Sums of squares for the gap of a 4-state chain with a matrix-product ground state

On an infinite chain with the states |0⟩, |1⟩, |2⟩, |3⟩, Ω has amplitudes ⋯A(s₁)A(s₂)⋯, where
A(0) = [[1,−1], [−1,−1]]
A(1) = [[2,−2], [2,3]]
A(2) = [[2,2], [1,1]]
A(3) = [[0,1], [2,1]]
In H = Σhᵢ, each h projects 2 adjacent sites on the kernel of their density matrix in Ω. Bound the bulk gap Δ.

All bounds are rounded outwards (lower ones down, upper ones up). The percentage width comes from the printed bounds, as does the percentage after “at least”, which is rounded down.

The entries of A(s₁)A(s₂) give the 2-site states that occur in Ω:
(1,1): 2|00⟩ + |02⟩ − 2|03⟩ + 4|10⟩ + 2|12⟩ − 4|13⟩ + 8|21⟩ + 6|22⟩ + 4|23⟩ − |30⟩ + 2|31⟩ + |32⟩ + 2|33⟩
(1,2): −5|01⟩ + |02⟩ − 10|11⟩ + 2|12⟩ − 4|20⟩ + 2|21⟩ + 6|22⟩ + 4|23⟩ − |30⟩ + 3|31⟩ + |32⟩ + |33⟩
(2,1): −4|01⟩ − 3|02⟩ − 2|03⟩ − |10⟩ + 10|11⟩ + 7|12⟩ + 6|13⟩ + 4|21⟩ + 3|22⟩ + 2|23⟩ + |30⟩ + 6|31⟩ + 5|32⟩ + 2|33⟩
(2,2): 2|00⟩ − |01⟩ − 3|02⟩ − 2|03⟩ − 5|10⟩ + 5|11⟩ + 7|12⟩ + 5|13⟩ − 2|20⟩ + |21⟩ + 3|22⟩ + 2|23⟩ − 3|30⟩ − |31⟩ + 5|32⟩ + 3|33⟩
They span 4 of 16 dimensions. Products of length 1 span all 2×2 matrices and 2 sites have exactly 4 zero-energy states. So on any longer stretch those differ only by their end indices, and Ω is the infinite chain's only one. The range of h is the orthogonal complement, spanned by these vectors:
|01⟩ − |02⟩ − |20⟩ + |23⟩ + |30⟩ − |33⟩
|00⟩ + |01⟩ + |02⟩ + |03⟩ − |20⟩ − |23⟩ + |31⟩ + |32⟩
|00⟩ − |02⟩ + |03⟩ + |10⟩ + |12⟩ − |20⟩ − |23⟩ − |32⟩
|01⟩ − |02⟩ + |03⟩ − |13⟩ − |21⟩ + |23⟩ + |31⟩ + |32⟩
|03⟩ − |10⟩ − |13⟩ − |20⟩ + |21⟩ − |22⟩ + |30⟩ + |32⟩
|00⟩ − |02⟩ − |12⟩ + |13⟩ − |20⟩ + |21⟩ − |22⟩ + |23⟩ − |32⟩
|00⟩ − |10⟩ + |20⟩ + |22⟩ − |23⟩ − |30⟩ + |31⟩ − |32⟩ − |33⟩
|03⟩ + |20⟩ + |23⟩ − |30⟩ + |32⟩ − 2|33⟩
|01⟩ − |02⟩ − |10⟩ − 2|12⟩ + |22⟩ + |31⟩ + |32⟩
|01⟩ − |02⟩ + |10⟩ − 2|20⟩ − |22⟩ − |30⟩ + |31⟩
|02⟩ + 2|03⟩ + |10⟩ + |11⟩ − |20⟩ − |21⟩ + |22⟩ − |30⟩
2|02⟩ + |03⟩ + |12⟩ + |13⟩ + |21⟩ − |22⟩ − |30⟩ − |32⟩

The transfer map E(X) = ΣA(s)XA(s)ᵀ is [[9,−1,−1,10], [5,7,1,−2], [5,1,7,−2], [10,10,10,12]] on X₁₁,X₁₂,X₂₁,X₂₂. From (x − 6)(x − 22)(x² − 7x + 72) = 0 its top eigenvalue is λ = 22, with left eigenvector L = [[10,5], [5,8]] and right R = [[6,1], [1,8]]. The next in modulus is 8.49e^(±0.36πi), so the correlation length is 1.05.

One site has density matrix [[268,−123,−338,−284], [−123,1124,638,468], [−338,638,1088,639], [−284,468,639,468]]/2948. A single mode Σₓe^(ikx)(Oₓ − ⟨O⟩)Ω is orthogonal to Ω, so Δ is at most its energy f/S, where f and S are the Fourier sums over all x of ⟨O₀†HOₓ⟩ and of the connected Cₓ = ⟨O₀†Oₓ⟩. Cₓ and S come from unrounded values. The 9 best distinct bounds from the |s⟩⟨t|, with k the best multiple of π/2 or π/3 for each O:
O | ⟨O⟩ | C₀, C₁, C₂ | f | k | S | Δ ≤
|0⟩⟨2| | −0.115 | 0.356, −0.00510, 0.00327 | 0.53489 − 0.044596 cos k | 0 | 0.35021 | 1.40
|1⟩⟨0| | −0.0417 | 0.0892, 0.0138, −0.00821 | 0.04699 − 0.0002099 cos k | π/3 | 0.1203 | 0.390
|1⟩⟨1| | 281/737 | 0.236, 0.0119, 0.0216 | 0.2482 − 0.01454 cos k | 0 | 0.3075 | 0.760
|1⟩⟨2| | 29/134 | 0.322, 0.0536, −0.00101 | 0.1964 − 0.005575 cos k | 0 | 0.4323 | 0.442
|1⟩⟨3| | 117/737 | 0.134, −0.00362, −0.00718 | 0.09580 − 0.01133 cos k | π/2 | 0.1495 | 0.641
|2⟩⟨0| | −0.115 | 0.0778, −0.00510, 0.00327 | 0.0967 − 0.0249 cos k | 0 | 0.0721 | 0.996
|2⟩⟨1| | 29/134 | 0.334, 0.0536, −0.00101 | 0.462 + 0.0594 cos k | 0 | 0.444 | 1.18
|2⟩⟨2| | 272/737 | 0.233, 0.0148, 0.0178 | 0.311 − 0.00689 cos k | 0 | 0.300 | 1.02
|2⟩⟨3| | 0.217 | 0.112, 0.00976, 0.00591 | 0.1534 − 0.002277 cos k | 0 | 0.1411 | 1.08
Optimizing a plane wave of one tensor B that replaces the A's on 1, 2, 3, 4 sites (12, 48, 192, 768 parameters, 5 s) gives Δ ≤ 0.156, 0.152, 0.151, 0.151 at k = 5π/16.

Lower bounds. Let εₘ be the least nonzero level of m consecutive terms with open ends. Terms more than 1 apart commute, so their products are ≥ 0, and ‖h‖ ≤ 1. Squaring the block and adding its translates, as Knabe did, then gives Δ ≥ (mεₘ − 1)/(m − 1), which no length below makes positive. More flexibly, a semidefinite program makes Σᵢⱼhᵢhⱼ/(m − |i − j|) − γΣhᵢ/m + Y⊗1 − 1⊗Y ≥ 0 on the block, where Y acts on the excited states of m − 1 terms, within each class of strings that they connect. Over all translates Y cancels and only distant products are missing, so H² ≥ γH and Δ ≥ γ.
m | largest matrix | εₘ ≥ | unknowns in Y | γ | seconds
2 | 64 | 0.1939 | 78 | 0.0558 | 0.09
3 | 256 | 0.1729 | 1830 | 0.127 | 6

What mattered at m = 3. Each version of that inequality is limited by a worst block state (uncertified), whose products at distance 0, 1, … add up to about the best γ, in units of its energy. With Y = 0 it has 20, 50, 30% of its energy on successive terms, whereas Y forces equal shares.
version | products by distance | γ
Y = 0 | 1.000, −1.241, 0.003 | none
no products beyond distance 1 | 1.0000, −0.9200 | 0.0800
full | 1.000, −0.890, 0.017 | 0.127

So 0.127 ≤ Δ ≤ 0.151, a width of 16% of the upper bound. The level ε₃ exceeds Δ by at least 14%. A ring of 7 sites has gap 0.151 (uncertified).